Deep tunnelling of CF₃ in 1,1,1,2,2-pentafluoroethane

The CF₃ group of 1,1,1,2,2-pentafluoroethane (SMILES FC(F)C(F)(F)F) turns about its C–C bond. In cm⁻¹, on 2π-periodic functions,

H = −0.503 d²/dφ² + V, V = 1353(1 − cos 3φ)/2 + 4(1 − cos 6φ)/2.

V was fitted to MP2/def2-TZVP energies along a relaxed scan, and F = 0.503 comes from the reduced moment of inertia; the rounded numbers define H.

The ground state, of energy E₀, has period 2π/3. The lowest level whose state gains a phase exp(2πi/3) over that angle lies higher by δ. Bound δ without subtracting two energies. All claims are about this model, not about experiment.

Bounds on E₀, δ and the integrals M and R are rounded outwards (lower ones down, upper ones up), but the tabulated q± and ψ± to the nearest. Ratios, percentages and bounds on δ come from the printed numbers.

Put θ = 3φ, let ψ be the ground state, and write M = ∫ψ² dθ and R = ∫ψ⁻² dθ over one period. Write the other state as fψ, with f(θ + 2π) = exp(2πi/3)f(θ). Then δ = min 4.527∫ψ²|f′|²/∫ψ²|f|². Over any period f changes by √3|f|, so by Cauchy–Schwarz 3|f|² ≤ R∫ψ²|f′|², and δ ≥ 13.581/(MR). Since 4·4 < 1353, V rises all the way from θ = 0 to π, and ψ falls. Now try f = 1 + (exp(2πi/3) − 1)t, with t(θ) = R⁻¹∫₀^θ ψ⁻². It has |f|² = 1 − 3t(1 − t), and ψ²t ≤ θ/R up to π, so ∫ψ²|f|² ≥ M − 3π²/R and δ ≤ 13.581/(MR − 3π²).

A rough E₀ is enough. With c = cos θ, exp(8.57c) has local energy 348.0149 − 637.7036c + 328.4851c² ≥ 38.51, which is Barta's lower bound. The state cos^34(θ/2) has ⟨c⟩ = 34/35 and energy 4.527·34²/268 + 1353/70 + 4·69/(35·36) ≈ 19.527 + 19.329 + 0.219. So 38.51 ≤ E₀ ≤ 39.08.

Start at the barrier top with ψ = 1, ψ′ = 0, and follow ψ″ = qψ, q = (V − E₀)/4.527, into the well. By Sturm's comparison a larger q makes ψ larger. On 6 steps of 30°, use q₊ = (max V − 38.51)/4.527 or q₋ = (min V − 39.08)/4.527, with values of ψ± at each step's end:

θ | V | q₋ | q₊ | ψ₋ | ψ₊
180° to 150° | 1353.0 to 1263.4 | 270.4 | 290.4 | 2740 | 3750
150° to 120° | 1263.4 to 1017.8 | 216.2 | 270.6 | 6410000 | 2.10×10⁷
120° to 90° | 1017.8 to 680.5 | 141.7 | 216.3 | 3.65×10⁹ | 4.91×10¹⁰
90° to 60° | 680.5 to 341.3 | 66.75 | 141.8 | 3.23×10¹¹ | 2.80×10¹³
60° to 30° | 341.3 to 91.6 | 11.61 | 66.87 | 3.23×10¹² | 2.49×10¹⁵
30° to 0° | 91.6 to 0.0 | −8.633 | 11.73 | held | 2.51×10¹⁶

The first entries are cosh(16.45π/6) and cosh(17.04π/6). ψ₋ is held constant from the step on which it would turn down, since the true ψ keeps rising. Integrating exactly, M ≤ 2∫ψ₊² ≤ 1.69×10³² and R ≤ 2∫ψ₋⁻² ≤ 0.1217, which already proves δ ≥ 6.60×10⁻³¹ cm⁻¹. The table refines the steps, and its starred rows use 39.0671 ≤ E₀ ≤ 39.0673, from 23 plane waves and a Schur complement.

steps | M | R | δ | upper/lower | time
6 | [1.37×10²⁵, 1.69×10³²] | [0.1173, 0.1217] | [6.60×10⁻³¹, 8.46×10⁻²⁴] | 1.3×10⁷ | 1 ms
20 | [7.84×10²⁷, 1.04×10³⁰] | [0.11737, 0.11778] | [1.10×10⁻²⁸, 1.48×10⁻²⁶] | 130 | 3 ms
100 | [5.63×10²⁸, 1.55×10²⁹] | [0.117385, 0.117442] | [7.46×10⁻²⁸, 2.06×10⁻²⁷] | 2.8 | 8 ms
500 | [8.29×10²⁸, 1.05×10²⁹] | [0.117393, 0.117425] | [1.10×10⁻²⁷, 1.40×10⁻²⁷] | 1.27 | 40 ms
2500 | [8.96×10²⁸, 9.71×10²⁸] | [0.117395, 0.117422] | [1.19×10⁻²⁷, 1.30×10⁻²⁷] | 1.092 | 200 ms
2500* | [8.97×10²⁸, 9.33×10²⁸] | [0.1174199, 0.1174211] | [1.239×10⁻²⁷, 1.290×10⁻²⁷] | 1.041 | 200 ms
20000* | [9.128×10²⁸, 9.173×10²⁸] | [0.11742043, 0.11742059] | [1.2608×10⁻²⁷, 1.2672×10⁻²⁷] | 1.0051 | 1.3 s

At 2500 steps the rough E₀ accounts for 54% of ln(upper/lower). In the end E₀ is known to 0.0002 cm⁻¹ and δ to 6.4×10⁻³⁰, or 0.51% of itself; subtraction would need both levels to 32 digits (uncertified, it gives 1.2640×10⁻²⁷). Half a tunnelling period of the CF₃ group in 1,1,1,2,2-pentafluoroethane is about 1.3×10¹⁶ s. Mathieu's deep-well formula 27.162·√(2/π)·s^(3/4)·exp(−4√s), with s = 1353/4.527 ≈ 298.873 and the term 4(1 − cos 6φ)/2 ignored, gives 1.45×10⁻²⁷, or 1.15 times the lower bound.

Gaps and ratios use the printed bounds unless stated. Intermediate decimals and uncertified values are each rounded from full precision. The final bounds are the row with 20000 steps, and the worked staircase is the first row.